A spin-3 Bose gas with collision energies 3, 6, 0, 4: bounds for all particle numbers

N bosons of spin f = 3 share one spatial mode, so each has 7 states. With n_F the number of pairs of total spin F = 0, 2, 4, 6,
H = 3 n₀ + 6 n₂ + 4 n₆.
Bound the ground-state energy E_N for every N, and the energy per pair e = lim 2E_N/N².

Bounds are rounded outwards (lower ones down, upper ones up).

The energy per pair is linear in the fractions x_F of pairs with each F, and any condensate bounds it from above. In one Zeeman state the x_F are squared Clebsch–Gordan coefficients, and the energies are about 4 for |3⟩, 2.182 for |2⟩, 3.532 for |1⟩ and 3.303 for |0⟩. The lowest has x = (0, 0, 5/11, 6/11). Among all superpositions of two Zeeman states, the following have the two lowest interior minima. The state √p |2⟩ + √(1 − p) |−2⟩ has (24/11) p² + (24/11) (1 − p)² + (180/77) p(1 − p), which is 129/77 ≤ 1.676 at p = 1/2. The state √p |3⟩ + √(1 − p) |0⟩ has 4 p² + (109/33) (1 − p)² + (16/11) p(1 − p), which is 4604/2123 ≤ 2.169 at p = 85/193. A search over all 7 amplitudes finds nothing below the best of these, so e ≤ 1.676, with x ≈ (0.143, 0, 0.545, 0.312).

For k = 1, …, 6, the rank-k multipole's square, N + 2 Σ R_k(F) n_F with the 6j symbol R_k(F) = 7{3 3 F; 3 3 k}, isn't negative. So G_k = Σ R_k(F) x_F ≥ −1/(N − 1), which tends to 0. Minimizing over the x_F under such conditions bounds e from below. Start from e ≥ 0 at x₄ = 1, and each time impose the violated one that gains most.
1. G₂ = (60 x₀ + 19 x₂ − 30 x₄ + 25 x₆)/60 is −0.5 there. Imposing G₂ ≥ 0 gives e ≥ 1.000, at x₀ = 1/3 and x₄ = 2/3. In its place, G₁ (which was −0.17) would give 0.727.
2. G₁ = (−12 x₀ − 9 x₂ − 2 x₄ + 9 x₆)/12 is −4/9 there. Imposing G₁ ≥ 0 gives e ≥ 1.675, at x₀ = 1/7, x₄ = 6/11 and x₆ = 24/77. In its place, G₃ (which was −0.22) would give 1.675 and G₅ (which was −0.16) would give 1.675.
All 6 now hold. As Σ x_F = 1,
3 x₀ + 6 x₂ + 4 x₆ = 129/77 + (219/77) G₂ + (117/77) G₁ + (251/55) x₂,
so for every N, (129/77) N(N − 1) − (48/11) N ≤ 2E_N ≤ (129/77) N(N − 1).

The two sides meet: e = 129/77, against a mean of 85/28 over all pair states. So the condensate √(1/2) |2⟩ + √(1/2) |−2⟩ is a global minimum, and any other also has G₁ = G₂ = x₂ = 0. Unrounded, the best condensate has G₁ = 0, G₂ = 0, G₃ = 0, G₄ ≈ 0.42, G₅ = 0, G₆ ≈ 0.17.

At finite N, the bounds on E_N are:
N | ≥ (same certificate) | ≥ (linear program at this N) | ≤ (diagonalization) | ≤ (condensate)
8 | 29.4 | 29.4 | 39.8 | 47.0
9 | 40.6 | 40.6 | 52.8 | 60.4
12 | 84.3 | 84.3 | 99.5 | 110.6
16 | 166.1 | 166.1 | 186.1 | 201.1
24 | 410.0 | 410.0 | 439.6 | 462.4